Barta's bound for the Heisenberg model on an 11-site fragment of the square lattice

For 11 spins 1/2, H = Σ Sᵢ·Sⱼ over 14 bonds: 1–4, 2–3, 2–7, 3–4, 3–8, 4–5, 4–9, 5–6, 5–10, 6–11, 7–8, 8–9, 9–10, 10–11. Bound the lowest energy E with total Sᶻ = 1/2, and the step from E to the lowest energy with Sᶻ = 3/2.

Bounds are rounded outwards (lower ones down, upper ones up) unless marked “about”. Errors and the step's range come from the printed bounds.

Rotating the sublattice {2,4,6,8,10} by π about z (Marshall) makes every exchange element −1/2, so E ≥ min Hψ/ψ for any ψ > 0 on the 462 configurations with 5 spins down. By Lieb–Mattis the ground state has spin (6 − 5)/2 = 1/2, so E is its energy. If a counts antiparallel bonds, ψ = 1 has Hψ/ψ = 3.5 − a. As a is at most 14 and averages 14×2×5×6/(11×10) = 84/11, −10.5 ≤ E ≤ −4.136.

Take ψ = tᵃ with t = 1.29. Exchanging an antiparallel bond's spins adds −½t^(the change in a) to the diagonal energy. The worst configuration at each a:
a | configurations | down spins of the worst | Hψ/ψ
14 | 1 | {2,4,6,8,10} | −3.5 − ½(2t⁻² + 5t⁻³ + 4t⁻⁴ + 3t⁻⁵) ≥ −6.408
13 | 1 | {3,5,7,9,11} | −3 − ½(2t⁻² + 7t⁻³ + 4t⁻⁴) ≥ −5.954
12 | 6 | {3,4,6,7,10} | −2.5 − ½(1 + 4t⁻¹ + 3t⁻² + 3t⁻³ + t⁻⁴) ≥ −6.332
11 | 18 | {1,2,6,8,10} | −2 − ½(t³ + 2t⁻¹ + 6t⁻² + 2t⁻³) ≥ −6.118
10 | 34 | {3,4,5,7,11} | −1.5 − ½(t³ + t + 2 + 4t⁻¹ + 2t⁻²) ≥ −6.370
9 | 71 | {3,4,5,7,10} | −1 − ½(t³ + 3t + 2 + 2t⁻¹ + t⁻²) ≥ −6.085
8 | 106 | {3…7} | −0.5 − ½(t⁴ + t³ + t² + t + 1 + 2t⁻¹ + t⁻²) ≥ −6.011
7 | 114 | {3,4,5,6,8} | −½(t⁴ + t³ + t² + 3t + 1) ≥ −5.726
6 | 69 | {2…6} | 0.5 − ½(2t⁴ + t³ + 2t² + t) ≥ −5.652
5 | 28 | {7…11} | 1 − ½(t⁵ + 2t⁴ + 2t²) ≥ −5.220
4 | 10 | {1,3,4,8,9} | 1.5 − ½(t⁵ + t⁴ + 2t³) ≥ −3.818
3 | 4 | {1,2,3,7,8} | 2 − ½(t⁴ + t³ + t) ≥ −1.103
So E ≥ −6.408. Raising t worsens the row a = 10, and lowering it a = 14. Numerically, those values of a hold 16% and 17% of the true state's weight.

For comparison, H is the sum of the stars of 2, 3 and 4 bonds around {2,4,6,8,10}, with the minima −(2 + 2)/4, −(3 + 2)/4 and −(4 + 2)/4, so E ≥ −2×1 − 2×1.25 − 1.5 = −6.

The eigenvector certifies −5.65318 ≤ E ≤ −5.65317. Barta's and Rayleigh's bounds, each optimized, with parameters counted after symmetry and errors relative to that upper end:
  tᵃ (1 parameter): −6.374 (13%) and −5.337 (5.6%)
  a factor per bond and site (14 parameters): −5.948 (5.2%) and −5.482 (3.0%)
  + pairs at distance 2 (24 parameters, 0.1 s): −5.850 (3.5%) and −5.639 (0.25%)
  + all pairs (30 parameters): −5.816 (2.9%) and −5.641 (0.22%)
Rayleigh's best t is about 1.446, and at its unrounded value Barta's bound is about −8.6.

With 4 spins down, such functions give [−4.994, −4.792]. So by them alone the step lies between −4.994 + 5.641 = 0.647 and −4.792 + 5.816 = 1.024. That sector's eigenvector certifies [−4.80580, −4.80579], and the two eigenvectors narrow the difference to [0.84737, 0.84739].